Ranking 4 shapes of H₇⁶⁺

Shape I: Sites 1–7 are fixed at (0,1,3), (1,0,2), (1,2,0), (2,1,1), (3,0,0), (3,2,2) and (4,3,1), in units of 1.8/√3.
Shape II: Sites 1–7 are fixed at (0,3,1), (1,2,0), (1,4,2), (2,1,1), (3,0,0), (3,2,2) and (4,1,3), in units of 1.8/√3.
Shape III: Sites 1–7 are fixed at (0,4,1), (1,1,2), (1,3,0), (2,0,3), (2,2,1), (3,3,2) and (4,2,3), in units of 1.8/√3.
Shape IV: Sites 1–7 are fixed at (0,2,1), (1,1,0), (1,3,2), (2,0,1), (2,2,3), (3,1,2) and (4,2,1), in units of 1.8/√3.
Each site holds a proton. An electron in ℝ³ has H = −½Δ − Σ Zᵢ/rᵢ in atomic units, Zᵢ being the 7 charges and rᵢ its distances to them. How do I, II, III and IV rank by the ground energy E, and by E + U with the nuclear repulsion U?

Bounds are rounded outwards (lower ones down, upper ones up). Differences and the percentage come from the printed bounds.

First, each one's point group, its repulsion, and the upper bound from an atomic orbital exp(−Zᵢrᵢ) on the best site:
I (C₁): U = 6/1.8 + 8/√8.64 + 4/√11.88 + 2/√20.52 + 1/√25.92 is in [7.853435, 7.853436]. Site 4 feels the potential 4/1.8 + 2/2.94 ≈ 2.90, and gives E ≤ −3.22.
II (C₁): U = 6/1.8 + 7/√8.64 + 3/√11.88 + 3/√20.52 + 2/√25.92 is in [7.640273, 7.640274]. Site 4 feels the potential 3/1.8 + 2/2.94 + 1/3.45 ≈ 2.64, and gives E ≤ −3.00.
III (Cs): U = 6/1.8 + 7/√8.64 + 4/√11.88 + 2/√20.52 + 2/√25.92 is in [7.709647, 7.709648]. Site 5 feels the potential 3/1.8 + 3/2.94 ≈ 2.69, and gives E ≤ −3.04.
IV (Cs): U = 7/1.8 + 8/√8.64 + 5/√11.88 + 1/√17.28 is in [8.301753, 8.301754]. Site 6 feels the potential 3/1.8 + 2/2.94 + 1/3.45 ≈ 2.64, and gives E ≤ −3.00.

By Lieb's monotonicity theorem, E can't fall if none of the 21 distances shrinks.
E(IV) ≤ E(II): sending IV's sites 1–7 to II's 3, 1, 7, 2, 6, 4, 5 stretches R₁₃ from 1.8 to 4.53, R₁₇ from 4.16 to 5.09, R₂₃ from 2.94 to 5.09, R₂₇ from 3.45 to 4.53 and R₃₄ from 3.45 to 4.53.

Write E = −k²/2. Relative to −½Δ + k²/2, each k/rᵢ has the eigenvalue 1/n on the nth shell of Sturmians (hydrogen orbitals with exponent k) about its site. Raising these to 1/(N+1) past shell N can only strengthen the attraction, and dropping them only weaken it, so finite matrices enclose E (Birman–Schwinger). The table has these enclosures, and how many of the 6 pairs they order.
N | I | II | III | IV | by E | by E+U | time
2 | [−4.67, −1.91] | [−4.65, −1.82] | [−4.66, −1.84] | [−4.67, −1.95] | 0 | 0 | 0.1 s
4 | [−3.47, −2.99] | [−3.35, −2.78] | [−3.38, −2.84] | [−3.45, −3.06] | 0 | 0 | 0.1 s
6 | [−3.390, −3.323] | [−3.238, −3.150] | [−3.277, −3.203] | [−3.377, −3.324] | 4 | 3 | 0.5 s
8 | [−3.378, −3.355] | [−3.223, −3.195] | [−3.264, −3.239] | [−3.366, −3.346] | 5 | 6 | 2.7 s

N = 8 leaves open I/IV in E. The ground state is invariant under its point group, and the same shells give a floor ρ under the second invariant level. So an invariant Gaussian trial function with variance σ² has Temple's E ≥ ⟨H⟩ − σ²/(ρ − ⟨H⟩).
I: 791 functions (29 s) give E ≤ ⟨H⟩ ≤ −3.3701233 and σ² ≤ 5.30×10⁻⁵; with ρ = −2.79, E(I) ≥ −3.3701233 − 5.30×10⁻⁵/0.5801233 ≥ −3.370215.
IV: 472 functions (19 s) give E ≤ ⟨H⟩ ≤ −3.358218 and σ² ≤ 7.30×10⁻⁵; with ρ = −2.95, E(IV) ≥ −3.358218 − 7.30×10⁻⁵/0.408218 ≥ −3.35840.

With the best bounds above, the differences in E are IV − I in [0.01172, 0.01200], III − IV in [0.094, 0.120] and II − III in [0.016, 0.069]. So I < IV < III < II. The widest enclosure is 19% of the least difference between I and II, 0.1471233. Despite a smaller U, I binds the electron better than IV. The single orbitals wrongly put III below IV. The differences in E + U are III − II in [0.000, 0.054], I − III in [0.012, 0.038] and IV − I in [0.46004, 0.46032]. So II < III < I < IV.